Five electrons on a sphere

Five electrons move on a continuous sphere of radius R = 0.2 bohr. In units of R and ħ²/mR², and with angular momenta l, H = Σ½lᵢ² + ΣV over ten pairs, with V = 0.2/r along the chord r. E is the lowest level of symmetry ²D°.

Bounds are rounded outwards (lower ones down, upper ones up); a tiny safety margin can shift even round values. Gaps come from the printed numbers.

Shells l = 0, 1, 2, 3, … have energies 0, 1, 3, 6, … This symmetry first occurs in the configuration s²p³, and has 1, 5, 3, 2, 8, 12, 19, … multiplets at kinetic energies 3, 6, 7, 8, 9, 10, 11, … So r ≤ 2 gives E ≥ 3 + 10 × 0.1 = 4.

In Legendre polynomials 1/r = ΣPₖ and r = 4/3 − (4/5)P₁ − (4/21)P₂ − … By exchange symmetry and angular momentum J, that state and the first of some other symmetries have these numbers of pairs.
pair | J | ⟨1/r⟩ = ⟨P₀⟩ + ⟨P₁⟩ + … | ⟨r⟩ | ²D° | ²P° | ⁴S° | ²Dᵉ
s², symmetric | 0 | 1 | 4/3 | 1 | 1 | 1 | 0
sp, antisymmetric | 1 | 1 − 1/3 = 2/3 | 8/5 | 9/2 | 9/2 | 9/2 | 3
sp, symmetric | 1 | 1 + 1/3 = 4/3 | 16/15 | 3/2 | 3/2 | 3/2 | 1
p², antisymmetric | 1 | 1 + 0 − 1/5 = 4/5 | 48/35 | 3/2 | 3/2 | 3 | 3
p², symmetric | 0 | 1 + 0 + 2/5 = 7/5 | 44/35 | 0 | 2/3 | 0 | 1/3
p², symmetric | 2 | 1 + 0 + 1/25 = 26/25 | 232/175 | 3/2 | 5/6 | 0 | 8/3
For ²D°, first order is 3 + 0.2 × (1.0000 + 3.0000 + 2.0000 + 1.2000 + 1.5600), so E ≤ 4.753. Bazley's V ≥ Π(ΠV⁻¹Π)⁻¹Π, with Π projecting on this configuration, puts 1/⟨r⟩ for ⟨1/r⟩, giving 3 + 0.2 × (0.7500 + 2.8125 + 1.4063 + 1.0938 + 1.1315) ≈ 4.439. The untouched levels start at 6, so E ≥ 4.438.

Projecting V + c on all products under a kinetic cut leaves the others above cut − 10c. For example 1/(V + 1.5) ≈ 0.594 − 0.0554P₁ − 0.0451P₂ − 0.0379P₃ − … Against Rayleigh–Ritz there, relative to the Coulomb shift 1.73:
cut | multiplets | c | lower | upper | gap | time
8 | 9 | 0.3 | 4.629 | 4.740 | 6.4% | 50 ms
10 | 19 | 0.5 | 4.651 | 4.737 | 5.0% | 80 ms
13 | 54 | 0.8 | 4.671 | 4.735 | 3.7% | 0.19 s
16 | 131 | 1.1 | 4.683 | 4.733 | 2.9% | 0.52 s
20 | 303 | 1.5 | 4.691 | 4.732 | 2.4% | 4.9 s (with set-up for all rows)
At the last cut c = 0 would give 4.653. Altogether 4.691 ≤ E ≤ 4.732. In the trial state's main configurations, the projected (and trial) state has weight 0.997 (0.995) in s²p³ and 0.002 (0.003) in sp³d, and its pairs average P₁ ≈ −0.110 (−0.111), P₂ ≈ −0.029 (−0.030) and P₃ ≈ −0.001 (−0.002).

The same method encloses those other symmetries' lowest levels.
symmetry | first in | first order | lowest level | against E
²P° | s²p³ | 3 + 0.2 × (1.0000 + 3.0000 + 2.0000 + 1.2000 + 0.9333 + 0.8667) ≈ 4.800 | [4.718, 4.778] | order undecided
⁴S° | s²p³ | 3 + 0.2 × (1.0000 + 3.0000 + 2.0000 + 2.4000) ≈ 4.680 | [4.631, 4.666] | 0.025 to 0.101 below
²Dᵉ | sp⁴ | 4 + 0.2 × (2.0000 + 1.3333 + 2.4000 + 0.4667 + 2.7733) ≈ 5.795 | [5.713, 5.764] | 0.981 to 1.073 above